Casimir inequalities for the spin-(1, ½) Heisenberg zigzag ladder with unequal legs

Each cell n ∈ ℤ has spins aₙ and bₙ of lengths 1 and ½ (ħ = 1), and

H = Σₙ [2 (aₙ·bₙ + bₙ·aₙ₊₁) + aₙ·aₙ₊₁ + 4 bₙ·bₙ₊₁].

Bound the ground-state energy per cell, e, in exact rationals by adding angular momenta.

Bounds and percentage ranges are rounded outwards (lower ends down, upper ends up), but a fraction's decimal after ≈ is rounded to the nearest. The gap and percentages come from the printed bounds.

Averaged over n, let x = ⟨aₙ·bₙ + bₙ·aₙ₊₁⟩/2, y = ⟨aₙ·aₙ₊₁⟩ and z = ⟨bₙ·bₙ₊₁⟩, so that e = 4x + y + 4z. A block here is two groups of spins, with one coupling inside each and one between them. The pairs in a group of total length A add up to [A(A + 1) − Σs(s + 1)]/2, and groups of lengths A ≥ B have a scalar product in [−B(A + 1), AB]. A block's lowest level, averaged over its images under the lattice's symmetries, is a linear inequality on the means, and a linear program combines these.

Single bonds give x ≥ −1, y ≥ −2 and z ≥ −3/4, so e ≥ −4 − 2 − 3 = −9.

Blocks of three spins:
- (a₁ + b₁ + a₂)² ≥ 3/4 (spin ½ or more) puts its three pairs' sum at or above (3/4 − 2×2 − 3/4)/2, so 2x + y ≥ −2 (the last optimum had −4).
- With b₁ + b₂ of length 0 or 1, a₂·(b₁ + b₂) + 2 b₁·b₂ is at least 0 − 3/2 = −3/2 or −2 + 1/2 = −3/2, so x + z ≥ −3/4 (was −7/4).
- b₂·(b₁ + b₃) ≥ −½×(1 + 1), so z ≥ −1/2 (was −3/4).
Then e = (2x + y) + 2(x + z) + 2z ≥ −2 − 3/2 − 1 = −9/2 = −4.5. An optimal point is x = −1/4, y = −3/2, z = −1/2. Such blocks of four, five or six gain nothing in x, y and z alone.

Bring in the uncoupled p = ⟨aₙ·bₙ₊₁ + bₙ·aₙ₊₂⟩/2 and q = ⟨bₙ·bₙ₊₂⟩, which must cancel in the end:
- With b₁ + a₂ + a₃ + b₃ of length 0, 1, 2 or 3, 4 b₂·(b₁ + a₂ + a₃ + b₃) + b₁·a₂ + b₁·a₃ + b₁·b₃ + a₂·a₃ + a₂·b₃ + a₃·b₃ is at least 0 − 11/4 = −11/4, −4 − 7/4 = −23/4, −6 + 1/4 = −23/4 or −8 + 13/4 = −19/4, so 10x + y + 8z + 2p + q ≥ −23/4.
- With b₁ + a₂ of length ½ or 3/2, −3 b₃·(b₁ + a₂) + b₁·a₂ is at least −3/4 − 1 = −7/4 or −9/4 + 1/2 = −7/4, so x − 3p − 3q ≥ −7/4.
- a₂·(a₁ + a₃) ≥ −1×(2 + 1), so y ≥ −3/2.
- (b₁ + b₂ + b₃)² ≥ 3/4 (spin ½ or more) puts its three pairs' sum at or above (3/4 − 3×3/4)/2, so 2z + q ≥ −3/4.
Then e = (3/8)(10x + y + 8z + 2p + q) + (1/4)(x − 3p − 3q) + (5/8)y + (1/4)z + (3/8)(2z + q) ≥ −69/32 − 7/16 − 15/16 − 1/8 − 9/32 = −63/16 = −3.9375. An optimal point is x = −7/64, y = −3/2, z = −1/2, p = 19/64, q = 1/4.

All two-group blocks of up to six among seven consecutive spins (ordered a₁, b₁, a₂, …), with 9 unknowns, give e ≥ −496/127 ≈ −3.9055 from 6 inequalities, a separate certificate that is not printed. The uncoupled p and q were picked with hindsight, by trying subsets of the means in this program's certificate.

From above, take products of blocks in which two groups at full length are coupled to their least total spin. The projection theorem gives the moments, and a bond between blocks has their product. Periods of 1, 2, 3 and 4 cells were searched.
- Single spins, repeated every two cells: point a₁, b₂ up and b₁, a₂ down. Then x = (−2×1/2 + 2×1/2)/4 = 0, y = −1 and z = −1/4, so e ≤ −2.
- Pairs, repeated every two cells: couple b₁ with b₂ to a singlet, so that ⟨b₁·b₂⟩ = −3/4; point a₁ up and a₂ down. Then x = 0, y = −1 and z = (−3/4 + 0)/2 = −3/8, so e ≤ −5/2 = −2.5.
- Up to four spins, repeated every two cells: couple a₁ + b₂ (spin 3/2) with b₁ + a₂ (spin 3/2) to a singlet, so that, for example, ⟨a₁·a₂⟩ = −5/3, ⟨b₁·b₂⟩ = −5/12 and ⟨a₁·b₁⟩ = −5/6. Then x = (−2×5/6 + 1/2 + 0)/4 = −7/24, y = (−5/3 + 0)/2 = −5/6 and z = (−5/12 + 0)/2 = −5/24, so e ≤ −17/6 ≈ −2.8333.

Numerically, locally translation-invariant density matrices on 9 spins certify e ≥ −3.499 (2 s for the best cluster tried), and a matrix-product state of bond dimension 32 certifies e ≤ −3.390 (0.8 s). The gap between the rational bounds −496/127 (from all two-group blocks) and −17/6 is 1.07, about 32% of |e| ≈ 3.390. By the numerical bounds, the rational lower bound's own error is 37 to 49% of that gap.

The matrix-product state has x = −0.151, y = −1.270, z = −0.379, p = 0.202 and q = 0.122 (uncertified). Its excess over −63/16 is the sum of each inequality's slack times its multiplier:

inequality | slack | multiplier | product
10x + y + 8z + 2p + q ≥ −23/4 | 0.464 | 3/8 | 0.174
x − 3p − 3q ≥ −7/4 | 0.627 | 1/4 | 0.157
y ≥ −3/2 | 0.230 | 5/8 | 0.144
z ≥ −1/2 | 0.121 | 1/4 | 0.030
2z + q ≥ −3/4 | 0.114 | 3/8 | 0.043

These products, from the rounded means, add up to 0.548.

With coupling J on the z bonds, e = 4x + y + Jz. Keep to coupled pairs. Other blocks then matter too:
- With a₁ + a₂ of length 0, 1 or 2, 4 b₁·(a₁ + a₂) + a₁·a₂ is at least 0 − 2 = −2, −4 − 1 = −5 or −6 + 1 = −5, so 8x + y ≥ −5.
- With b₁ + a₂ of length ½ or 3/2, 3 (a₁ + b₂)·(b₁ + a₂) + 5 b₁·a₂ is at least −15/4 − 5 = −35/4 or −45/4 + 5/2 = −35/4, so 11x + 3y + 3z ≥ −35/4.

J | optimal x, y, z | e ≥
0 to 12/13 | −1/2, −1, −1/12 | −3 − (1/12)J
12/13 to 4/3 | −17/32, −3/4, −7/32 | −23/8 − (7/32)J
4/3 to 8 | −1/4, −3/2, −1/2 | −5/2 − (1/2)J